Local energies for a lattice exciton on a graph of six sites and nine bonds

The bonds ⟨ij⟩ are 1–2, 2–3, 2–4, 2–5, 2–6, 3–4, 3–6, 4–5, 5–6. An electron hops with amplitude −t and a hole with −t′. They have energy U on the same site and V on bonded sites. Enclose the lowest eigenvalue E₀ for
  (a) t = 1 on 2–3, 2–4, 2–5, 2–6 and 2 elsewhere; t′ = 2 on 1–2 and 4 elsewhere; U = −4; V = −2
  (b) t = 2; t′ = 3; U = −3; V = −1

Bounds are rounded outwards (lower ones down, upper ones up). Percentages come from the rounded numbers as printed.

(a) Let ψ depend on the particles' sites, in the order named. No off-diagonal element is positive, so by Perron–Frobenius some ground state is nonnegative and has every symmetry. Up to the site permutations (3 4 5 6) and (3 5), the amplitudes (with their weights) are ψ₁ on [1,1] (1), ψ₂ on [1,2] (1), ψ₃ on [1,3] (4), ψ₄ on [2,1] (1), ψ₅ on [2,2] (1), ψ₆ on [2,3] (4), ψ₇ on [3,1] (4), ψ₈ on [3,2] (4), ψ₉ on [3,3] (4), ψ₁₀ on [3,4] (8), ψ₁₁ on [3,5] (4). The weight w counts the configurations that share an amplitude. H is symmetric for the squared norm Σ wψ², and ⟨H⟩ = Σ wψ(Hψ)/Σ wψ². On the amplitudes, H acts as
  (Hψ)₁ = −4ψ₁ − 2ψ₂ − 2ψ₄
  (Hψ)₂ = −2ψ₁ − 2ψ₂ − 16ψ₃ − 2ψ₅
  (Hψ)₃ = −4ψ₂ − 8ψ₃ − 2ψ₆
  (Hψ)₄ = −2ψ₁ − 2ψ₄ − 2ψ₅ − 4ψ₇
  (Hψ)₅ = −2ψ₂ − 2ψ₄ − 4ψ₅ − 16ψ₆ − 4ψ₈
  (Hψ)₆ = −2ψ₃ − 4ψ₅ − 10ψ₆ − ψ₉ − 2ψ₁₀ − ψ₁₁
  (Hψ)₇ = −ψ₄ − 4ψ₇ − 2ψ₈
  (Hψ)₈ = −ψ₅ − 2ψ₇ − 6ψ₈ − 4ψ₉ − 8ψ₁₀ − 4ψ₁₁
  (Hψ)₉ = −ψ₆ − 4ψ₈ − 4ψ₉ − 12ψ₁₀
  (Hψ)₁₀ = −ψ₆ − 4ψ₈ − 6ψ₉ − 2ψ₁₀ − 6ψ₁₁
  (Hψ)₁₁ = −ψ₆ − 4ψ₈ − 12ψ₁₀
The row sums are −8, −22, −14, −10, −28, −20, −7, −25, −21, −19, −17, so E₀ ≥ −28 (Gershgorin).

For any positive ψ, the lowest level is a weighted average of the entry-by-entry ratios Hψ/ψ, as the overlap of ψ with that nonnegative ground state shows. So the least ratio is a lower bound (Barta), while ⟨H⟩ is an upper bound. ψ = (1, 3, 2, 1, 6, 4, 1, 5, 5, 4, 4) gives Hψ = (−12, −52, −36, −20, −116, −85, −15, −106, −92, −86, −72), with ratios of about −12, −17.33, −18, −20, −19.33, −21.25, −15, −21.2, −18.4, −21.5, −18. The least gives E₀ ≥ −43/2 = −21.5, and ⟨H⟩ = (−12 − 156 − 288 − 20 − 696 − 1360 − 60 − 2120 − 1840 − 2752 − 1152)/(1 + 9 + 16 + 1 + 36 + 64 + 4 + 100 + 100 + 128 + 64) ≤ −19.9923.

ψ = (2, 6, 4, 3, 17, 12, 2, 15, 14, 12, 11) gives Hψ = (−26, −114, −80, −52, −338, −245, −41, −307, −272, −246, −216), with ratios of about −13, −19, −20, −17.33, −19.88, −20.42, −20.5, −20.47, −19.43, −20.5, −19.64. The least gives E₀ ≥ −41/2 = −20.5, and ⟨H⟩ = (−52 − 684 − 1280 − 156 − 5746 − 11760 − 328 − 18420 − 15232 − 23616 − 9504)/(4 + 36 + 64 + 9 + 289 + 576 + 16 + 900 + 784 + 1152 + 484) ≤ −20.1154.

Hence −20.5 ≤ E₀ ≤ −20.1154, a gap of 2.4% of the trial energy's depth below the best unsymmetrized configuration (at −4). Numerically (uncertified) E₀ ≈ −20.1290, so the lower bound has 96% of the slack.

(b) Now
  (Hψ)₁ = −3ψ₁ − 3ψ₂ − 2ψ₄
  (Hψ)₂ = −3ψ₁ − ψ₂ − 12ψ₃ − 2ψ₅
  (Hψ)₃ = −3ψ₂ − 6ψ₃ − 2ψ₆
  (Hψ)₄ = −2ψ₁ − ψ₄ − 3ψ₅ − 8ψ₇
  (Hψ)₅ = −2ψ₂ − 3ψ₄ − 3ψ₅ − 12ψ₆ − 8ψ₈
  (Hψ)₆ = −2ψ₃ − 3ψ₅ − 7ψ₆ − 2ψ₉ − 4ψ₁₀ − 2ψ₁₁
  (Hψ)₇ = −2ψ₄ − 4ψ₇ − 3ψ₈
  (Hψ)₈ = −2ψ₅ − 3ψ₇ − 5ψ₈ − 3ψ₉ − 6ψ₁₀ − 3ψ₁₁
  (Hψ)₉ = −2ψ₆ − 3ψ₈ − 3ψ₉ − 10ψ₁₀
  (Hψ)₁₀ = −2ψ₆ − 3ψ₈ − 5ψ₉ − ψ₁₀ − 5ψ₁₁
  (Hψ)₁₁ = −2ψ₆ − 3ψ₈ − 10ψ₁₀
The row sums are −8, −18, −11, −14, −28, −20, −9, −22, −18, −16, −15, so E₀ ≥ −28.

ψ = (1, 3, 2, 2, 6, 4, 2, 4, 4, 3, 3) gives Hψ = (−16, −42, −29, −38, −110, −76, −24, −77, −62, −58, −50), with ratios of about −16, −14, −14.5, −19, −18.33, −19, −12, −19.25, −15.5, −19.33, −16.67. The least gives E₀ ≥ −58/3 ≥ −19.3334, and ⟨H⟩ = (−16 − 126 − 232 − 76 − 660 − 1216 − 192 − 1232 − 992 − 1392 − 600)/(1 + 9 + 16 + 4 + 36 + 64 + 16 + 64 + 64 + 72 + 36) = −3367/191 ≤ −17.6282.

ψ = (2, 6, 4, 6, 19, 13, 4, 13, 11, 10, 10) gives Hψ = (−36, −98, −68, −99, −347, −238, −67, −238, −198, −180, −165), with ratios of about −18, −16.33, −17, −16.5, −18.26, −18.31, −16.75, −18.31, −18, −18, −16.5. The least gives E₀ ≥ −238/13 ≥ −18.3077, and ⟨H⟩ = (−72 − 588 − 1088 − 594 − 6593 − 12376 − 1072 − 12376 − 8712 − 14400 − 6600)/(4 + 36 + 64 + 36 + 361 + 676 + 64 + 676 + 484 + 800 + 400) ≤ −17.9036.

Hence −18.3077 ≤ E₀ ≤ −17.9036, a gap of 2.7% of the trial energy's depth below the best unsymmetrized configuration (at −3). Numerically E₀ ≈ −17.9276, so the lower bound has 94% of the slack.